Ground-state phase diagram of the hard-core lattice gas on the trellis lattice

The infinite trellis lattice has sites (0,0), (0,1), repeated with periods (2,0) and (1,2), with metric R² = x² + 3y². Each site has an occupation n = 0 or 1, and H = Σ V nᵢnⱼ − Σ μ nᵢ, counting each pair once, with couplings labelled by symmetry class. No two particles may form a pair of class 1 or 2.

class | R² | example | pairs per site
1 | 3 | (0,0) to (0,1) | 1/2
2 | 4 | (1,−1) to (0,0) | 1
2′ | 4 | (0,0) to (2,0) | 1
3 | 7 | (0,0) to (2,1) | 1
4 | 12 | (3,−1) to (0,0) | 1

Bound the ground-state energy per site, E₀, for all real V₂′, V₃, V₄ and μ.

With spatial averages θ = ⟨n⟩ and P = ⟨nᵢnⱼ⟩, the energy per site is E = −μθ + V₂′P₂′ + V₃P₃ + V₄P₄. An inequality that holds in every state of a small cluster can be averaged over all the cluster's symmetry images. That makes it a linear constraint on these moments in any configuration, periodic or not. Below, a, b, c, … are the values on a cluster's sites, in order, and brackets give the classes of their pairs.

On the right triangle a (0,0), b (2,0), c (0,1) [ac excluded; ab in class 2′; bc in 3], the integer N = a−b+c has ⟨N⟩ = θ and ⟨N²⟩ = 3θ − 2P₂′ − 2P₃, so N(N−1) ≥ 0 gives L₁ = θ − P₂′ − P₃ ≥ 0.
On the triangle a (1,−1), b (−2,0), c (0,0) [ac excluded; bc in 2′; ab in 4], (a−b+c)(a−b+c−1) ≥ 0 gives L₂ = θ − P₂′ − P₄ ≥ 0.
On the rhombus a (−1,−1), b (1,−1), c (0,0), d (2,0) [ac, bc, bd excluded; ab, cd in 2′; ad in 4], N = a+b+c+d has ⟨N⟩ = 4θ and ⟨N²⟩ = 4θ + 4P₂′ + 2P₄, so (N−1)(N−2) ≥ 0 gives L₃ = 1 − 4θ + 2P₂′ + P₄ ≥ 0.
On the rectangle a (0,0), b (2,0), c (0,1), d (2,1) [ac, bd excluded; ab, cd in 2′; ad, bc in 3], N = a+b+c+d has ⟨N⟩ = 4θ and ⟨N²⟩ = 4θ + 4P₂′ + 4P₃, so (N−1)(N−2) ≥ 0 gives L₄ = 1 − 4θ + 2P₂′ + 2P₃ ≥ 0.
On a (1,−1), b (−2,0), c (0,0), d (2,0), e (0,1) [ac, ad, ce excluded; bc in 2′; be, de in 3; ab in 4], L₅ = ⟨ae(1−b) + e(1−a)(1−d) + b(1−a)(1−c)(1−e)⟩ = 2θ − P₂′ − 2P₃ − P₄ ≥ 0.
On a (1,−1), b (−2,0), c (0,0), d (2,0), e (−2,1), f (0,1), g (2,1), k (1,2), add these lines, whose means follow the arrows:
  2a − (c + d + f + g) → −2θ
  cd + fg → 2P₂′
  3bf + ce + cg + df → 6P₃
  −ek − 3ab → −4P₄
  ag + dk − 2af → 0, in a further class 5, with R² = 13
Over 54 allowed states the least sum is −1, so L₆ = 1 − 2θ + 2P₂′ + 6P₃ − 4P₄ ≥ 0.
On a (1,−1), b (−2,0), c (0,0), d (2,0), e (4,0), f (−2,1), g (0,1), k (2,1), l (4,1), m (−1,2), o (1,2), p (3,2), r (1,3), add:
  3(g + k) + 2(c + d) + b + e + m + p → 14θ
  −(bc + de + fg + kl + mo + op) − 2cd − 4gk → −12P₂′
  −(bg + cf + dl + ek + mr + pr) − 3(ck + dg) → −12P₃
  −(ab + ae) − 2(gp + km) → −6P₄
  fr + lr − (cp + dm) → 0, in a further class 8, with R² = 21
Over 591 allowed states the least sum is 0, so L₇ = 7θ − 6P₂′ − 6P₃ − 3P₄ ≥ 0.
On a cluster of 16 sites, optimized weights (not listed), checked on all 2,036 allowed states, give L₈ = 15θ − 14P₂′ − 12P₃ − 6P₄ ≥ 0.
On a (−1,−1), b (1,−1), c (3,−1), d (−2,0), e (0,0), f (2,0), g (4,0), k (−2,1), l (0,1), m (2,1), o (4,1), p (−1,2), r (1,2), s (3,2), t (−1,3), u (1,3), v (3,3), add:
  2b − (e + f + r + t + v) → −3θ
  −(ab + bc) → −2P₂′
  2(rt + rv) + dl + ek + em + fl + fo + gm + pu + su → 12P₃
  −(af + ce + kr + or) − 2(bd + bg + ls + mp) → −12P₄
  ak + co + lt + mv − (kt + lu + mu + ov) → 0, in class 5
  tv − ac → 0, in a further class 6, with R² = 16
Over 3,590 allowed states the least sum is −3, so L₉ = 3 − 3θ − 2P₂′ + 12P₃ − 12P₄ ≥ 0.
On the sites of L₉, add:
  4b + a + c − 2(l + m + t + v) − 3(e + f) → −8θ
  2(ef + lm) − 2(ab + bc) → 0, in class 2′
  3(dl + ek + em + fl + fo + gm + rt + rv) + 2(pu + su) → 28P₃
  −2(af + ce) − 3(kr + ls + mp + or) − 4(bd + bg) → −24P₄
  2(lt + mv) + ak + co − (kt + ov) − 2(lu + mu) → 0, in class 5
  2tv − 2ps → 0, in class 6
  lv + mt − (am + cl) → 0, in class 8
Over 3,590 allowed states the least sum is −6, so L₁₀ = 3 − 4θ + 14P₃ − 12P₄ ≥ 0.

These, with the obvious P₂′ ≥ 0, P₃ ≥ 0 and P₄ ≥ 0, enclose a polytope with 17 vertices. As E is linear, its least value at a vertex bounds E₀ from below.

vertex | k with Lₖ = 0 | θ | P₂′ | P₃ | P₄ | E
I | 1, 2, 3, 4 | 1/2 | 1/2 | 0 | 0 | (V₂′ − μ)/2
II | 1, 2, 5, 7, 8 | 0 | 0 | 0 | 0 | 0
III | 3, 4 | 1/4 | 0 | 0 | 0 | −μ/4
IV | 2, 3, 4, 5, 6, 9, 10 | 1/3 | 0 | 1/6 | 1/3 | (V₃ + 2V₄ − 2μ)/6
V | 1, 3, 5 | 1/4 | 0 | 1/4 | 0 | (V₃ − μ)/4
VI | 4, 6 | 1/4 | 0 | 0 | 1/8 | (V₄ − 2μ)/8
VII | 2, 6 | 1/6 | 0 | 0 | 1/6 | (V₄ − μ)/6
VIII | 2, 3, 5, 7 | 3/8 | 1/8 | 3/16 | 1/4 | (2V₂′ + 3V₃ + 4V₄ − 6μ)/16
IX | 1, 3, 5, 7 | 1/3 | 1/9 | 2/9 | 1/9 | (V₂′ + 2V₃ + V₄ − 3μ)/9
X | 4, 6, 10 | 3/10 | 1/10 | 0 | 3/20 | (2V₂′ + 3V₄ − 6μ)/20
XI | 2, 6, 10 | 1/4 | 1/12 | 0 | 1/6 | (V₂′ + 2V₄ − 3μ)/12
XII | 2, 3, 7, 8 | 2/5 | 1/5 | 1/6 | 1/5 | (6V₂′ + 5V₃ + 6V₄ − 12μ)/30
XIII | 1, 3, 7, 8 | 3/8 | 3/16 | 3/16 | 1/8 | (3V₂′ + 3V₃ + 2V₄ − 6μ)/16
XIV | 4, 9, 10 | 1/3 | 1/6 | 0 | 5/36 | (6V₂′ + 5V₄ − 12μ)/36
XV | 2, 9, 10 | 3/10 | 3/20 | 0 | 3/20 | (3V₂′ + 3V₄ − 6μ)/20
XVI | 1, 2, 3, 8 | 4/9 | 1/3 | 1/9 | 1/9 | (3V₂′ + V₃ + V₄ − 4μ)/9
XVII | 2, 4, 9 | 2/5 | 3/10 | 0 | 1/10 | (3V₂′ + V₄ − 4μ)/10

Periodic structures realize these:
I: particles only where y ≡ 0 mod 2 (2-site cell).
II: the empty lattice.
III: particles only where 2x − y ≡ 3 mod 8 (4-site cell).
IV: particles only where 2x − y ≡ 0, 1 mod 6 (6-site cell).
V: particles only at (0,0), (2,1), with periods (4,0), (2,4) (8-site cell).
VI: particles only where 2x − y ≡ 0, 7 mod 16 (8-site cell).
VII: particles only where x + 3y ≡ 0 mod 6 (12-site cell).
VIII: particles only where 2x − 7y ≡ 0, 1, 4, 17, 20, 21 mod 32 (16-site cell).
IX: particles only at (0,−3), (0,0), (4,0), (2,1), (−1,2), (1,3), with periods (6,0), (3,6) (18-site cell).
X: particles only where 2x − 9y ≡ 0, 3, 4, 19, 20, 23 mod 40 (20-site cell).
XI: particles only where 6x − y ≡ 0, 4, 19, 23, 31, 40 mod 48 (24-site cell).
XII: particles only where 12x + y ≡ 0, 2, 5, 9, 10, 15, 16, 20, 23, 25, 26, 29 mod 30 (30-site cell).
XIII: particles only at (0,−3), (2,−3), (−2,0), (0,0), (2,0), (4,1), (−1,2), (1,2), (3,3), (5,3), (0,4), (2,5), with periods (8,0), (4,8) (32-site cell).
XIV: particles only at (0,−4), (−1,−2), (1,−2), (−2,0), (0,0), (2,0), (6,1), (1,3), (3,3), (5,3), (2,5), (4,5), with periods (−3,6), (10,4) (36-site cell).
XV: particles only where 4x + 5y ≡ 0, 1, 3, 8, 9, 15, 20, 26, 27, 32, 34, 35 mod 40 (40-site cell).

No structure was found for XVI or XVII, so the bounds do not meet everywhere. At μ = 2, V₂′ = 0, V₃ = 4, V₄ = −3, for example, XVII and XIV give −11/10 ≤ E₀ ≤ −13/12, a gap of 1.1% of the range of the realized vertices' energies, −13/12 to 1/2. A structure found away from the vertices narrows this gap. A realized vertex is a ground state wherever no adjacent vertex (in brackets) is lower, for example:
XIII: 6μ ≥ 3V₂′ + 3V₃ + 2V₄ (II), 5V₃ + 6μ ≥ 11V₂′ + 2V₄ (IX), 3V₂′ + 18V₄ ≥ 5V₃ + 6μ (XII), 21V₂′ ≥ 11V₃ + 2V₄ + 10μ (XVI).
XIV: 6V₃ + 7V₄ ≥ 6V₂′ (IV), V₄ + 3μ ≥ 6V₂′ (X), 2V₄ + 6μ ≥ 3V₂′ (XV), 24V₂′ ≥ 7V₄ + 12μ (XVII).
XV: 10V₃ + 11V₄ ≥ 9V₂′ + 2μ (IV), V₄ + 3μ ≥ 4V₂′ (XI), 3V₂′ ≥ 2V₄ + 6μ (XIV), 3V₂′ ≥ V₄ + 2μ (XVII).

The last table starts from the box in which each moment has its own range, and admits the Lₖ by cluster size. It counts the region's vertices and those that a structure realizes. The searches whose results were kept took 3 s.

inequalities | vertices | realized | relative volume
none | 16 | 1 | 1250
up to 3 sites | 6 | 1 | 104
up to 4 sites | 7 | 5 | 1.17
up to 5 sites | 7 | 5 | 1.03
up to 8 sites | 9 | 7 | 1.01
up to 13 sites | 11 | 9 | 1.004
up to 16 sites | 13 | 11 | 1.002
up to 17 sites | 17 | 15 | 1.000